Density-matrix bounds for PBr₂ as Br1–P–Br2 bends, (7e, 6o)

The model geometry is C2v, with these bond lengths in Å: each P–Br 2.21. Angle: Br1–P–Br2 104°. From there the angle Br1–P–Br2 is set to θ = 75°, 90°, 105°, 120°, 135°, 150°, 165° and 180°. At each point H is the Coulomb Hamiltonian of 7 electrons in the 6 natural orbitals of a ²B₁ CASSCF/cc-pVDZ solution, with 39 inner orbitals (16 a₁, 5 a₂, 5 b₁, 13 b₂) kept full. This finite model is defined by its integrals in double precision, and its lower bounds say nothing about the continuum.

Orbitals at 105° (C2v labels; main atomic weights; outer means beyond the valence shells):
1 (b₁): π(P–Br); Br 4p 88%, P 3p 12%
2 (b₂): σ(P–Br); Br 4p 67%, P 3p 31%
3 (a₁): on P; P 3s 59%, P 3p 30%
4 (b₁): P 3pπ
5 (b₂): σ*(P–Br); P 3p 61%, Br 4p 25%, non-valence 11%
6 (a₁): partly outer

E(θ) is H's lowest doublet eigenvalue, in millihartree (mEh) from −5485.534 hartree. The correlation energy will mean its depth below Φ, the high-spin determinant of these orbitals with most weight in that state. How do the lower bounds hold up along this path, and what do they prove about its shape?

Energy bounds are rounded outwards (lower ones down, upper ones up). The gaps and percentages that follow come from the printed numbers.

⟨H⟩ is linear in the one- and two-electron density matrices (the moments), so its minimum under conditions that every state obeys is a lower bound, here certified in interval arithmetic. The minimizing moments are called the optimum. With annihilators a, occupations n = a†a and their total N, ⟨B†B⟩ ≥ 0 for any linear combination B of monomials aa (D), a†a† (Q) or a†a (G). For aaa (T1) or a†aa (T2), the three-electron terms cancel in ⟨B†B + BB†⟩ ≥ 0. With S_z = S = 1/2, the sum rules are ⟨X(N↑ − 4)⟩ = ⟨X(N↓ − 3)⟩ = ⟨XS₊⟩ = 0 for X = 1 or a†a.

Full CI gives the trial state Ψ (²B₁), which is numerically exact, so the gaps below are the lower bounds' own slack.
θ | natural occupations | weight of Φ | correlation energy | E ≤
75° | 2.00 1.99 1.96 1.00 0.04 0.02 | 0.97 | 30.4 | 28.809
90° | 2.00 1.99 1.96 1.00 0.03 0.02 | 0.97 | 29.2 | −20.396
105° | 2.00 1.99 1.96 1.00 0.03 0.02 | 0.97 | 28.7 | −28.330
120° | 2.00 1.99 1.96 1.00 0.03 0.03 | 0.97 | 28.6 | −18.239
135° | 2.00 1.99 1.95 1.00 0.03 0.03 | 0.96 | 29.2 | 2.632
150° | 2.00 1.99 1.94 1.00 0.05 0.03 | 0.96 | 31.1 | 30.321
165° | 2.00 1.99 1.91 1.00 0.08 0.03 | 0.94 | 34.1 | 59.890
180° | 2.00 1.99 1.89 1.00 0.10 0.02 | 0.93 | 32.3 | 81.246

Lower bounds, with each gap as a share of the correlation energy:
θ | DQ | DQG | DQG+T1 | DQG+T1+T2
75° | −24.1 (174%) | 25.18 (12%) | 28.514 (0.97%) | 28.785 (0.079%)
90° | −59.5 (134%) | −23.97 (12%) | −20.654 (0.88%) | −20.415 (0.065%)
105° | −62.6 (119%) | −31.71 (12%) | −28.563 (0.81%) | −28.346 (0.056%)
120° | −51.2 (115%) | −21.45 (11%) | −18.459 (0.77%) | −18.255 (0.056%)
135° | −32.3 (120%) | −0.39 (10%) | 2.410 (0.76%) | 2.615 (0.058%)
150° | −11.4 (134%) | 27.41 (9.4%) | 30.067 (0.82%) | 30.302 (0.061%)
165° | 16.2 (128%) | 56.80 (9.1%) | 59.521 (1.1%) | 59.867 (0.067%)
180° | 46.1 (109%) | 78.90 (7.3%) | 80.796 (1.4%) | 81.225 (0.065%)
mean seconds | 0.09 | 0.2 | 0.3 | 1.4

Next is the DQG optimum, uncertified. An eigenvalue is the least value of a condition's mean square over B with coefficients of norm 1 (– if above −10⁻⁵).
θ | DQG gap | largest difference from Ψ's occupations | T1 eigenvalue | T2 eigenvalue | gap closed by T1
75° | 3.629 | 0.0076 | −0.0087 | −0.013 | 92%
90° | 3.574 | 0.0070 | −0.0087 | −0.014 | 93%
105° | 3.38 | 0.0065 | −0.0081 | −0.013 | 93%
120° | 3.211 | 0.0061 | −0.0076 | −0.012 | 93%
135° | 3.022 | 0.0056 | −0.0067 | −0.011 | 93%
150° | 2.911 | 0.0053 | −0.0053 | −0.0097 | 91%
165° | 3.09 | 0.0074 | −0.0065 | −0.010 | 88%
180° | 2.346 | 0.011 | −0.0057 | −0.0077 | 81%

At 75°, where the DQG gap is largest in mEh, Ψ has the leading weights |222100⟩ 0.965, |220120⟩ 0.011, |221101⟩ 0.0065 (digits are occupations of that point's natural orbitals, in order). The DQG optimum violates T1, for example on orbitals 3 [on P], 5 [σ*(P–Br)] and 6 [partly outer]. Take B₁ = a₆↑a₅↓a₅↑ and B₂ = a₆↑a₃↓a₃↑ (braces are anticommutators).
rounded mean of | Ψ | DQG
{B₁†, B₁} = n₅↑n₅↓n₆↑ + (1−n₅↑)(1−n₅↓)(1−n₆↑) = 1 − n₅↑ − n₅↓ − n₆↑ + n₅↑n₅↓ + n₅↑n₆↑ + n₅↓n₆↑ | 0.9668 | 0.9716
{B₂†, B₂} = n₃↑n₃↓n₆↑ + (1−n₃↑)(1−n₃↓)(1−n₆↑) | 0.0118 | 0.0104
{B₁†, B₂} = [n₆↑ + (1−n₆↑)]a†₅↑a†₅↓a₃↓a₃↑ = a†₅↑a†₅↓a₃↓a₃↑ | −0.1048 | −0.1125
In the last column the cross term's size exceeds the Cauchy–Schwarz limit √(0.9716×0.0104) = 0.1005. For B = B₁ + 7B₂, ⟨B†B + BB†⟩ = 0.9716 + 49×0.0104 − 14×0.1125 = −0.0938, against 0.0778 in Ψ. Alone, this 2×2 block gives E ≥ 25.44, closing 7.2% of the gap.

That optimum also violates T2, for example on orbitals 3 [on P], 4 [P 3pπ] and 5 [σ*(P–Br)]. Take B₁ = a†₃↑a₅↑a₄↓ and B₂ = a†₅↓a₄↓a₃↓.
rounded mean of | Ψ | DQG
{B₁†, B₁} = (1−n₃↑)n₄↓n₅↑ + n₃↑(1−n₄↓)(1−n₅↑) = n₃↑ − n₃↑n₄↓ − n₃↑n₅↑ + n₄↓n₅↑ | 0.967 | 0.975
{B₂†, B₂} = n₃↓n₄↓(1−n₅↓) + (1−n₃↓)(1−n₄↓)n₅↓ | 0.014 | 0.009
{B₁†, B₂} = −[n₄↓ + (1−n₄↓)]a†₅↑a†₅↓a₃↓a₃↑ = −a†₅↑a†₅↓a₃↓a₃↑ | 0.105 | 0.112
In the last column the cross term's size exceeds the Cauchy–Schwarz limit √(0.975×0.009) = 0.094. For B = B₁ − 7B₂, ⟨B†B + BB†⟩ = 0.975 + 49×0.009 − 14×0.112 = −0.152, against 0.183 in Ψ. Alone, this 2×2 block gives E ≥ 25.28, closing 2.8% of the gap.

At 105°, Ψ has the leading weights |222100⟩ 0.967, |220120⟩ 0.010, |221101⟩ 0.0095. The DQG optimum violates T2, for example on orbitals 3 [on P], 4 [P 3pπ], 5 [σ*(P–Br)] and 6 [partly outer]. Take B₁ = a†₄↓a₃↓a₃↑, B₂ = a†₄↑a₆↑a₃↑ and B₃ = a†₄↓a₅↓a₅↑, with {B₂†, B₃} = 0.
rounded mean of | Ψ | DQG
{B₁†, B₁} = n₃↑n₃↓(1−n₄↓) + (1−n₃↑)(1−n₃↓)n₄↓ = n₄↓ + n₃↑n₃↓ − n₃↑n₄↓ − n₃↓n₄↓ | 0.970 | 0.979
{B₂†, B₂} = n₃↑(1−n₄↑)n₆↑ + (1−n₃↑)n₄↑(1−n₆↑) | 0.017 | 0.013
{B₃†, B₃} = (1−n₄↓)n₅↑n₅↓ + n₄↓(1−n₅↑)(1−n₅↓) | 0.019 | 0.010
{B₁†, B₂} = [n₃↑ + (1−n₃↑)]a†₃↓a†₄↑a₆↑a₄↓ = a†₃↓a†₄↑a₆↑a₄↓ | 0.078 | 0.083
{B₁†, B₃} = [(1−n₄↓) + n₄↓]a†₃↑a†₃↓a₅↓a₅↑ = a†₃↑a†₃↓a₅↓a₅↑ | −0.100 | −0.107
For B = B₁ − 3B₂ + 5B₃, the last column gives ⟨B†B + BB†⟩ = 0.979 + 9×0.013 + 25×0.010 − 6×0.083 − 10×0.107 = −0.222, against 0.130 in Ψ. Alone, this 3×3 block gives E ≥ −31.18, closing 16% of the gap.

That optimum also violates T1, for example on orbitals 1 [π(P–Br)], 3 [on P], 4 [P 3pπ] and 6 [partly outer]. Take B₁ = a₄↑a₃↓a₁↓ and B₂ = a₆↑a₄↓a₁↓.
rounded mean of | Ψ | DQG
{B₁†, B₁} = n₁↓n₃↓n₄↑ + (1−n₁↓)(1−n₃↓)(1−n₄↑) = 1 − n₁↓ − n₃↓ − n₄↑ + n₁↓n₃↓ + n₁↓n₄↑ + n₃↓n₄↑ | 0.9723 | 0.9788
{B₂†, B₂} = n₁↓n₄↓n₆↑ + (1−n₁↓)(1−n₄↓)(1−n₆↑) | 0.0067 | 0.0040
{B₁†, B₂} = [n₁↓ + (1−n₁↓)]a†₃↓a†₄↑a₆↑a₄↓ = a†₃↓a†₄↑a₆↑a₄↓ | 0.0783 | 0.0828
In the last column the cross term's size exceeds the Cauchy–Schwarz limit √(0.9788×0.0040) = 0.0626. For B = B₁ − 9B₂, ⟨B†B + BB†⟩ = 0.9788 + 81×0.0040 − 18×0.0828 = −0.1876, against 0.1056 in Ψ. Alone, this 2×2 block gives E ≥ −31.53, closing 5.3% of the gap.

At 180°, Ψ has the leading weights |222100⟩ 0.933, |220120⟩ 0.043, |221110⟩ 0.011. The DQG optimum violates T1, for example on orbitals 2 [σ(P–Br)] and 3, 6 [σ*(P–Br)]. Take B₁ = a₃↓a₃↑a₂↓ and B₂ = a₆↓a₆↑a₂↓.
rounded mean of | Ψ | DQG
{B₁†, B₁} = n₂↓n₃↑n₃↓ + (1−n₂↓)(1−n₃↑)(1−n₃↓) = 1 − n₂↓ − n₃↑ − n₃↓ + n₂↓n₃↑ + n₂↓n₃↓ + n₃↑n₃↓ | 0.9357 | 0.9393
{B₂†, B₂} = n₂↓n₆↑n₆↓ + (1−n₂↓)(1−n₆↑)(1−n₆↓) | 0.0048 | 0.0035
{B₁†, B₂} = [n₂↓ + (1−n₂↓)]a†₃↑a†₃↓a₆↓a₆↑ = a†₃↑a†₃↓a₆↓a₆↑ | −0.0667 | −0.0735
In the last column the cross term's size exceeds the Cauchy–Schwarz limit √(0.9393×0.0035) = 0.0573. For B = B₁ + 10B₂, ⟨B†B + BB†⟩ = 0.9393 + 100×0.0035 − 20×0.0735 = −0.1807, against 0.0817 in Ψ. Alone, this 2×2 block, the better of two tried, gives E ≥ 79.13, closing 9.8% of the gap.

One point's lower bound and another's upper bound enclose E(180°) − E(105°), which the trial energies put at 109.576.
conditions | at least | at most | width over that
DQG | 78.90 − (−28.330) = 107.23 | 81.246 − (−31.71) = 112.956 | 5.2%
DQG+T1 | 80.796 − (−28.330) = 109.126 | 81.246 − (−28.563) = 109.809 | 0.62%
DQG+T1+T2 | 81.225 − (−28.330) = 109.555 | 81.246 − (−28.346) = 109.592 | 0.034%
DQG proves that 105° is the lowest of these points in this orbital space, whereas DQ cannot rule out 90°, 120° or 135°.